A ladder of bounds on the lowest ¹Σ⁺, ³Σ⁺ and ³Π levels of LiHe₂H⁶⁺ (line, R = 0.8 bohr)

Two electrons move in the continuum around fixed nuclei: Li, H, He(1) and He(2) lie on a line in that order, with spacing R, where R = 0.8. In atomic units Ĥ = h₁ + h₂ + 1/r₁₂, with h = −∇²/2 − 3/r_Li − 1/r_H − 2/r_He(1) − 2/r_He(2). Energies omit the nuclear repulsion, 2/0.8 + 3/0.8 + 4/0.8 + 2/1.6 + 6/1.6 + 6/2.4 = 18.75. The point group is C∞v, of whose rotations about the z axis only multiples of 45° are used to sort the states. In each of the sectors ¹Σ⁺ (totally symmetric), ³Σ⁺ and ³Π (transforming like x), the levels are E₀ ≤ E₁ ≤ …, with each multiplet counted once. Enclose E₀.

Bounds are rounded outwards (lower ones and ρ down, upper ones up). Percentage gaps come from the printed numbers.

The simplest bound unites the centres. With the hydrogen-like g_A = −∇²/2 − 8/r_A, h = (3/8)g_Li + (1/8)g_H + (1/4)g_He(1) + (1/4)g_He(2), so dropping the repulsion and filling each g's shells gives at least −64 for singlets (1s²) and −40 for triplets (1s 2s). The states of h below −2.09 are counted by the eigenvalues above 1 of its Birman–Schwinger kernel. Expanding that in 1540 Sturmians, with a bound on the rest, shows that eigenvalue number 18 is at most 0.968, so there are only 17: 7×σ + 4×π + δ. Gaussian orbitals |i⟩ approximate those, and 2×σ + 2×π more allow for correlation. Bounds on their residuals prove h ≥ Σ eᵢ|i⟩⟨i| − 2.09(1 − P), where P projects on all 23. These are the main ones used below, with their radius about the centre of charge, their mean inverse distance from each kind of centre (which shows where they sit) and their e:

orbital | √⟨r²⟩ | ⟨1/r_Li⟩ | ⟨1/r_H⟩ | ⟨1/r_He(1)⟩ | ⟨1/r_He(2)⟩ | e
1σ | 1.03 | 2.36 | 1.53 | 1.02 | 0.60 | −8.123
2σ | 1.04 | 1.17 | 1.05 | 1.92 | 1.37 | −7.330
3σ | 1.25 | 0.93 | 1.23 | 1.17 | 1.59 | −5.249
1π | 1.31 | 0.76 | 0.95 | 0.90 | 0.66 | −4.232
4σ | 1.6 | 0.78 | 0.85 | 1.21 | 0.84 | −3.552
2π | 1.7 | 0.75 | 0.72 | 0.74 | 0.69 | −3.315

¹Σ⁺ has 9·10/2 (σ⊗σ) + 6·7/2 (π⊗π) + 1·2/2 (δ⊗δ) = 67 configurations. ³Σ⁺ has 9·8/2 (σ⊗σ) + 6·5/2 (π⊗π) = 51 configurations. ³Π has 9·6 (σ⊗π) + 6·1 (π⊗δ) = 60 configurations. Without repulsion a configuration has its bare energy, the sum of its e. A state with an electron outside P is only known to lie above −8.123 − 2.09 = −10.213, a ceiling on every bound from these orbitals. Bazley's projection restores part of the repulsion: by Cauchy–Schwarz, 1/r₁₂ is at least the operator that is (Q r₁₂ Q)⁻¹ on a set Q of configurations and 0 elsewhere, so that replacement lowers every level.

Alone in Q, a configuration is lifted by 1/⟨r₁₂⟩, which is less than its true ⟨1/r₁₂⟩, while the others stay at their bare energies. The lowest few are:

sector | configuration | bare | ⟨r₁₂⟩ | bare + 1/⟨r₁₂⟩ | ⟨1/r₁₂⟩
¹Σ⁺ | (1σ)² | −8.123 − 8.123 = −16.246 | 0.9898 | −15.24 | 1.46
¹Σ⁺ | 1σ 2σ | −8.123 − 7.330 = −15.453 | 1.160 | −14.59 | 1.32
¹Σ⁺ | (2σ)² | −7.330 − 7.330 = −14.660 | 1.218 | −13.84 | 1.24
¹Σ⁺ | 1σ 3σ | −8.123 − 5.249 = −13.372 | 1.567 | −12.73 | 1.03
³Σ⁺ | 1σ 2σ | −8.123 − 7.330 = −15.453 | 1.742 | −14.88 | 0.643
³Σ⁺ | 1σ 3σ | −8.123 − 5.249 = −13.372 | 1.672 | −12.77 | 0.728
³Σ⁺ | 2σ 3σ | −7.330 − 5.249 = −12.579 | 1.583 | −11.95 | 0.795
³Σ⁺ | 1σ 4σ | −8.123 − 3.552 = −11.675 | 1.851 | −11.13 | 0.680
³Π | 1σ 1π | −8.123 − 4.232 = −12.355 | 1.589 | −11.73 | 0.737
³Π | 2σ 1π | −7.330 − 4.232 = −11.562 | 1.586 | −10.93 | 0.739
³Π | 1σ 2π | −8.123 − 3.315 = −11.438 | 1.808 | −10.88 | 0.678
³Π | 2σ 2π | −7.330 − 3.315 = −10.645 | 1.849 | −10.10 | 0.662

With Q made of all configurations of the lowest orbitals (20 s in all), each sector's first two levels are bounded as follows:

orbitals | size of Q in ¹Σ⁺ | E₀ ≥ | E₁ ≥ | size of Q in ³Σ⁺ | E₀ ≥ | E₁ ≥ | size of Q in ³Π | E₀ ≥ | E₁ ≥
1 | 1 | −15.453 | −15.236 | 0 | −15.453 | −13.372 | 0 | −12.355 | −11.562
2 | 3 | −15.231 | −14.396 | 1 | −14.879 | −13.372 | 0 | −12.355 | −11.562
3 | 6 | −15.217 | −14.345 | 3 | −14.850 | −12.753 | 0 | −12.355 | −11.562
5 | 7 | −15.212 | −14.345 | 3 | −14.850 | −12.753 | 3 | −11.724 | −11.438
7 | 16 | −15.197 | −14.321 | 10 | −14.841 | −12.720 | 5 | −11.718 | −11.438
12 | 25 | −15.193 | −14.300 | 16 | −14.840 | −12.713 | 14 | −11.701 | −10.955
17 | 39 | −15.190 | −14.296 | 27 | −14.839 | −12.708 | 32 | −11.689 | −10.940
20 | 52 | −15.174 | −14.266 | 38 | −14.837 | −12.705 | 45 | −11.683 | −10.934
23 | 67 | −15.165 | −14.253 | 51 | −14.834 | −12.698 | 60 | −11.672 | −10.928

For a normalized ψ of K symmetrized correlated Gaussians, λ = ⟨Ĥ⟩ is an upper bound and r = (Ĥ − λ)ψ is the residual. If λ < ρ ≤ E₁, then (Ĥ − E₀)(Ĥ − ρ) ≥ 0, which gives Temple's E₀ ≥ λ − ‖r‖²/(ρ − λ). Even with half its kinetic energy, h is certified to stay above −14.4. So with T the electrons' kinetic energy and any s > 0, Ĥ + c ≥ (T + s)/2 for c = 28.8 + s/2. Dividing the product by Ĥ + c discounts the residual's short wavelengths, and gives the weighted bound E₀ ≥ λ − μ(ρ + c)/(ρ − λ) for a certified μ ≥ 2⟨r|(T + s)⁻¹|r⟩. Both norms are rounded up far enough to cover the rounding of λ.

¹Σ⁺ has ρ = −14.253, s = 5 and c = 31.3:

K | λ | ‖r‖² | μ | Temple's bound | weighted bound | seconds
4 | −14.717 | 28.1 | 0.593 | −75.3 | −36.504 | 0.2
8 | −14.960 | 21.8 | 0.304 | −45.8 | −22.290 | 0.6
16 | −15.074 | 14.6 | 0.0949 | −32.9 | −17.045 | 1.2
32 | −15.109 | 8.89 | 0.0226 | −25.5 | −15.560 | 2.6
64 | −15.1176 | 4.60 | 0.00405 | −20.44 | −15.1975 | 5.5
128 | −15.11899 | 1.78 | 0.000406 | −17.18 | −15.12699 | 14
256 | −15.119136 | 0.643 | 3.43×10⁻⁵ | −15.862 | −15.119812 | 51

In the last row ρ − λ = 0.866136, so the weighted bound subtracts 3.43×10⁻⁵·17.047/0.866136 ≤ 0.000676.

³Σ⁺ has ρ = −12.698, s = 5 and c = 31.3:

K | λ | ‖r‖² | μ | Temple's bound | weighted bound | seconds
4 | −14.547 | 30.5 | 0.486 | −31.1 | −19.437 | 0.2
8 | −14.719 | 21.9 | 0.187 | −25.6 | −16.441 | 0.4
16 | −14.795 | 13.4 | 0.0536 | −21.19 | −15.271 | 0.9
32 | −14.815 | 7.90 | 0.0115 | −18.55 | −14.917 | 2.0
64 | −14.8193 | 2.83 | 0.00156 | −16.16 | −14.8330 | 4.7
128 | −14.81993 | 1.21 | 0.000173 | −15.391 | −14.82145 | 16
256 | −14.819990 | 0.470 | 1.63×10⁻⁵ | −15.042 | −14.820133 | 49

In the last row ρ − λ = 2.121990, so the weighted bound subtracts 1.63×10⁻⁵·18.602/2.121990 ≤ 0.000143.

³Π has ρ = −10.928, s = 10 and c = 33.8 (its Gaussians also reach ³Φ, which Bazley's bound puts above −10.213):

K | λ | ‖r‖² | μ | Temple's bound | weighted bound | seconds
4 | −11.448 | 13.9 | 0.194 | −38.2 | −19.982 | 0.2
8 | −11.575 | 12.9 | 0.102 | −31.6 | −15.181 | 0.6
16 | −11.629 | 7.53 | 0.0392 | −22.4 | −12.909 | 1.4
32 | −11.648 | 4.21 | 0.00913 | −17.50 | −11.939 | 3.0
64 | −11.6530 | 2.23 | 0.00201 | −14.73 | −11.7165 | 7.3
128 | −11.6537 | 1.07 | 0.000364 | −13.13 | −11.6652 | 24
256 | −11.65390 | 0.444 | 8.54×10⁻⁵ | −12.266 | −11.65660 | 83

In the last row ρ − λ = 0.72590, so the weighted bound subtracts 8.54×10⁻⁵·22.872/0.72590 ≤ 0.00270.

Here are the lower bounds together. In brackets is each one's gap to the best upper bound, relative to the ionization energy (the ion's ground energy, from a separate trial function, less this level's upper bound: −8.120 + 15.119 = 6.999 for ¹Σ⁺, −8.120 + 14.819 = 6.699 for ³Σ⁺, −8.120 + 11.653 = 3.533 for ³Π).

method | ¹Σ⁺ | ³Σ⁺ | ³Π
united centres | −64 (698%) | −40 (376%) | −40 (802%)
bare | −16.246 (16%) | −15.453 (9.4%) | −12.355 (20%)
Bazley, one configuration | −15.453 (4.8%) | −14.879 (0.88%) | −11.726 (2.0%)
Bazley, 23 orbitals | −15.165 (0.66%) | −14.834 (0.21%) | −11.672 (0.51%)
Temple | −15.862 (11%) | −15.042 (3.3%) | −12.266 (17%)
weighted | −15.119812 (0.0097%) | −14.820133 (0.0021%) | −11.65660 (0.076%)
E₀ ∈ | [−15.119812, −15.119136] | [−14.820133, −14.819990] | [−11.65660, −11.65390]

³Σ⁺ − ¹Σ⁺ is in [0.299003, 0.299822], and the first row whose bound on ³Σ⁺ proves that order is "Bazley, one configuration". ³Π − ¹Σ⁺ is in [3.462536, 3.465912], and the first row whose bound on ³Π proves that order is "bare". Adding 18.75 for the centres puts ¹Σ⁺ above 3.630, at least 10.852 above separated ground-state Li⁺ + He²⁺ + He²⁺ + H⁺ (at most −(3 − 5/16)² ≤ −7.222, by a screened 1s² trial function). Adding 18.75 for the centres puts ³Σ⁺ above 3.929, at least 10.429 above separated ground-state Li²⁺ + He⁺ + He²⁺ + H⁺ (−9/2 − 2 = −6.5). The lowest triplet is ³Σ⁺, as the same methods give ³Π ≥ −11.65660, ³Δ ≥ −10.259 and at least −10.213 in every other sector. The last trial functions have these means, which are not bounds (Σ runs over the electrons, and equivalent centres are averaged):

state | kinetic energy | r₁₂ | 1/r₁₂ | Σ1/r_Li | Σ1/r_H | Σ1/r_He(1) | Σ1/r_He(2)
¹Σ⁺ | 6.593 | 1.49 | 0.866 | 3.609 | 2.816 | 2.733 | 1.735
³Σ⁺ | 7.519 | 1.82 | 0.610 | 3.533 | 2.485 | 2.881 | 2.051
³Π | 5.658 | 1.76 | 0.658 | 3.093 | 2.375 | 1.876 | 1.282